The mixture A₅B in a one-dimensional trap, with contact forces

Five bosons A of mass 1 and one particle B of mass 1 move in ℝ, each with p²/2m + ½mx² (ħ = ω = 1). A pair at distance r has V = 0 for AA and V = 2δ(r) for AB. E is the ground-state energy.

Bounds, including those on the pairs' levels, are rounded outwards (lower ones down, upper ones up). The gap and percentages come from the printed numbers.

The total mass is 5 + 1 = 6. Post's identity makes H − 1/2 a sum of pair terms ½wp² + ½kr² + V, with k = mm′/6 and w = (m + m′)²/(6mm′). For gδ(r) the lowest level is η√(wk), where 2Γ(¾ − η/2)/Γ(¼ − η/2) = −γ and γ = g/(w³k)^¼.
pair | number | k | w | √(wk) | γ | η | level ≥
AA | 10 | 1/6 | 2/3 | 0.3333 | 0 | 0.5000 | 0.1666
AB | 5 | 1/6 | 2/3 | 0.33333 | 4.2426 | 1.26513 | 0.4217
So E ≥ 0.5 + 10 × 0.1666 + 5 × 0.4217 = 4.2745.

The internal kinetic energy of A₅ can be reshared, since any normalized mix of pᵢ − P/N, pⱼ − P′/N′ and two species' relative momentum is conjugate to r, with P and P′ their total momenta. A share s from N bosons of total mass M gives like pairs w = 4s/M, and n unlike pairs √w = Σ√(s(N − 1)²/Mn) + √((M + M′)²/6MM′n). A gives 0.63 (was 5/6) to AA and 0.37 (was 1/6) to AB (6 ms to optimize).
pair | w, rounded down | √(wk) | γ | η | level ≥
AA | 0.63 × 4/5 ≥ 0.50400 | 0.2898 | 0 | 0.5000 | 0.1449
AB | [√(0.37 × 16/25) + √(6/25)]² ≥ 0.95358 | 0.39866 | 3.2438 | 1.20727 | 0.4812
Now E ≥ 0.5 + 10 × 0.1449 + 5 × 0.4812 = 4.3550.

From above take exp(−½Σar²), with a = 0.18 for AA and 0.04 for AB. A pair has ⟨r²⟩ = (1/2)R and ⟨δ⟩ = 1/√(πR), where R is its resistance in a network of conductances a. Modes within A have stiffness 5 × 0.18 + 1 × 0.04 = 0.94. Energies are rounded up.
pair | R | (1/4)a(1/m + 1/m′) | (1/4)kR | ⟨V⟩ | all such pairs
AA | 2/0.94 ≈ 2.128 | 0.0900 | 0.0887 | 0 | 1.7870
AB | (4/5)/0.94 + 1/0.2000 ≈ 5.851 | 0.0200 | 0.2438 | 0.4665 | 3.6515
With the centre of mass, E ≤ 5.9385.

So 4.3550 ≤ E ≤ 5.9385. The gap 1.5835 is 68% of the trial state's Σ|⟨V⟩| = 2.33, and resharing closed 5% of Post's. Gaussians of the unrounded widths overshoot the reshared levels by totals of 0.0302 for AA and 1.3492 for AB, leaving 0.2041 for the trial state's extra kinetic energy and rounding.

Changing only AB gives:
V for AB | A's share to AB | Post | reshared | upper
−2δ(r) | 0.952 | −12.811 | −5.170 | −2.907
δ(r) | 0.25 | 3.999 | 4.014 | 4.666
4δ(r) | 0.48 | 4.455 | 4.635 | 7.999